Consistent marginals for the spin-(3/2, ½) XX asymmetric sawtooth chain with single-ion anisotropy and a field along z

Each cell n ∈ ℤ has spins aₙ and bₙ of lengths 3/2 and ½ (ħ = 1), and

H = Σₙ [aˣₙbˣₙ + aʸₙbʸₙ + 0.75 (bˣₙaˣₙ₊₁ + bʸₙaʸₙ₊₁) − 2 (aˣₙaˣₙ₊₁ + aʸₙaʸₙ₊₁) + (aᶻₙ)² − 0.75 (aᶻₙ + bᶻₙ)].

Bound the ground-state energy per cell, e, by requiring a cluster's density matrix to look translation invariant.

Gaps and percentages come from the printed, rounded numbers, unless stated otherwise.

On the consecutive sites a₁, b₁, a₂, b₂, a₃, b₃ (written a₁…b₃), sharing each term equally among its copies gives

K = (1/3) [aˣ₁bˣ₁ + aʸ₁bʸ₁ + aˣ₂bˣ₂ + aʸ₂bʸ₂ + aˣ₃bˣ₃ + aʸ₃bʸ₃ + (aᶻ₁)² + (aᶻ₂)² + (aᶻ₃)²] + (3/8) (bˣ₁aˣ₂ + bʸ₁aʸ₂ + bˣ₂aˣ₃ + bʸ₂aʸ₃) − (aˣ₁aˣ₂ + aʸ₁aʸ₂) − (aˣ₂aˣ₃ + aʸ₂aʸ₃) − (1/4) (aᶻ₁ + aᶻ₂ + aᶻ₃ + bᶻ₁ + bᶻ₂ + bᶻ₃),

whose translates add up to H. The lowest sectors of K begin at −5.805 for total Sᶻ = 0 (92 states), −5.91764 for 1 (84) and −5.694 for 2 (63). So e ≥ −5.9177 (bounds are verified and rounded outwards). Averaged over translations, the true state has the same reduced density matrix (marginal) on a₁…b₂ and a₂…b₃, and minimizing ⟨K⟩ under that condition raises the bound to −5.8378. To see what matters, each row below requires one more operator to have the same mean on all its copies in the cluster. Each was picked for its gain and simplicity, from up to 13 tried at that step.

operator | copies' means in the previous optimal density matrix | e ≥ | part of the full gain so far | lost if only this row is dropped (from unrounded values)
(aᶻₙ)² | 0.56, 0.66, 0.58 | −5.90341 | 18% | 51%
bᶻₙ | 0.14, 0.14, 0.29 | −5.8912 | 33% | 0.4%
bˣₙaᶻₙ₊₁bˣₙ₊₁ + bʸₙaᶻₙ₊₁bʸₙ₊₁ | 0.034, 0.086 | −5.8741 | 55% | 0.2%
aᶻₙbᶻₙ | −0.039, −0.026, −0.079 | −5.8650 | 66% | 11%
aᶻₙ | 0.20, 0.11, 0.13 | −5.8550 | 78% | 11%
bˣₙaˣₙ₊₁ + bʸₙaʸₙ₊₁ | −0.727, −0.768 | −5.8475 | 88% | 14%
aˣₙbˣₙ + aʸₙbʸₙ | −0.761, −0.755, −0.749 | −5.8419 | 95% | 7%

The multipliers of these conditions add terms that cancel between translates. Rounded, they give the certificate

K′ = −0.65 (aˣ₁bˣ₁ + aʸ₁bʸ₁) + 0.3 (aˣ₂bˣ₂ + aʸ₂bʸ₂) + 1.35 (aˣ₃bˣ₃ + aʸ₃bʸ₃) + 0.9 (bˣ₁aˣ₂ + bʸ₁aʸ₂) − 0.15 (bˣ₂aˣ₃ + bʸ₂aʸ₃) − (aˣ₁aˣ₂ + aʸ₁aʸ₂) − (aˣ₂aˣ₃ + aʸ₂aʸ₃) + 0.1 (aᶻ₁)² + 0.95 (aᶻ₂)² − 0.05 (aᶻ₃)² − 0.25 aᶻ₁ − 0.65 aᶻ₂ + 0.15 aᶻ₃ − 0.25 bᶻ₁ − 0.1 bᶻ₂ − 0.4 bᶻ₃ − 0.1 (bˣ₁aᶻ₂bˣ₂ + bʸ₁aᶻ₂bʸ₂) + 0.1 (bˣ₂aᶻ₃bˣ₃ + bʸ₂aᶻ₃bʸ₃) + 0.95 aᶻ₁bᶻ₁ + 0.6 aᶻ₂bᶻ₂ − 1.55 aᶻ₃bᶻ₃.

The lowest sectors of K′ begin at −5.694 for total Sᶻ = −1, −5.84642 for 0 and −5.842 for 1. So e ≥ −5.8465. The last row's −5.8419 uses the multipliers before rounding, and the full −5.8378 uses all the conditions, in separate certificates.

Matrix-product states of bond dimension χ give e ≤ −5.534 (χ = 2), −5.574 (χ = 4), −5.583 (χ = 8) and −5.584 (χ = 32). The best product state found has −5.213, so the correlation energy is about 0.371. The table's three lower bounds impose no condition, equal means for the terms of H, and equal marginals. The gap from the third to −5.584 is given relative to the correlation energy.

best cluster tried of each length | states | no condition | terms of H | marginals | gap | time
a₁b₁a₂ | 32 | −6.398 | −6.397 | −6.397 | 219% | 0.04 s
a₁…b₂ | 64 | −6.245 | −6.185 | −6.185 | 162% | 0.06 s
a₁…a₃ | 256 | −5.957 | −5.890 | −5.890 | 82% | 0.2 s
a₁…b₃ | 512 | −5.9177 | −5.851 | −5.8378 | 68% | 0.4 s
b₁…b₄ | 1024 | −5.862 | −5.814 | −5.783 | 54% | 4 s

Hence −5.783 ≤ e ≤ −5.584. The lower bound comes from the marginals on b₁…b₄, by a separate certificate that is not printed. On b₁…b₄, operators outside H close 13% of the gap left at −5.814.

uncertified mean | optimum on 6 spins | on 7 | trial state
aˣₙbˣₙ + aʸₙbʸₙ | −0.758 | −0.798 | −0.761
bˣₙaˣₙ₊₁ + bʸₙaʸₙ₊₁ | −0.749 | −0.794 | −0.750
aˣₙaˣₙ₊₁ + aʸₙaʸₙ₊₁ | 2.443 | 2.445 | 2.349
(aᶻₙ)² | 0.619 | 0.616 | 0.632
aᶻₙ | 0.141 | 0.071 | 0.115
bᶻₙ | 0.193 | 0.083 | 0.142
bˣₙaᶻₙ₊₁bˣₙ₊₁ + bʸₙaᶻₙ₊₁bʸₙ₊₁ | 0.064 | 0.031 | 0.042
aᶻₙbᶻₙ | −0.041 | −0.061 | −0.035

The optimum has entropy under 0.01 bits on a₁…b₃ but 1.77 on a₁…b₂, a drop that no translation-invariant state can have. On b₁…b₄ the drop is 1.6 bits.

With coefficient g on O = aᶻₙ + bᶻₙ, equal marginals within a₁…b₃ and freshly optimized trial states with χ ≤ 16 give:

g | e ≥ | e ≤ | product state | gap | ⟨O⟩ at the optimum | in the trial state
−0.375 | −5.742 | −5.510 | −5.138 | 62% | 0.000 | 0.131
−0.75 | −5.8378 | −5.583 | −5.213 | 69% | 0.333 | 0.258
−1.125 | −5.963 | −5.703 | −5.335 | 71% | 0.333 | 0.378
−1.5 | −6.095 | −5.866 | −5.503 | 63% | 0.500 | 0.490
−2.25 | −6.588 | −6.311 | −5.962 | 79% | 0.667 | 0.692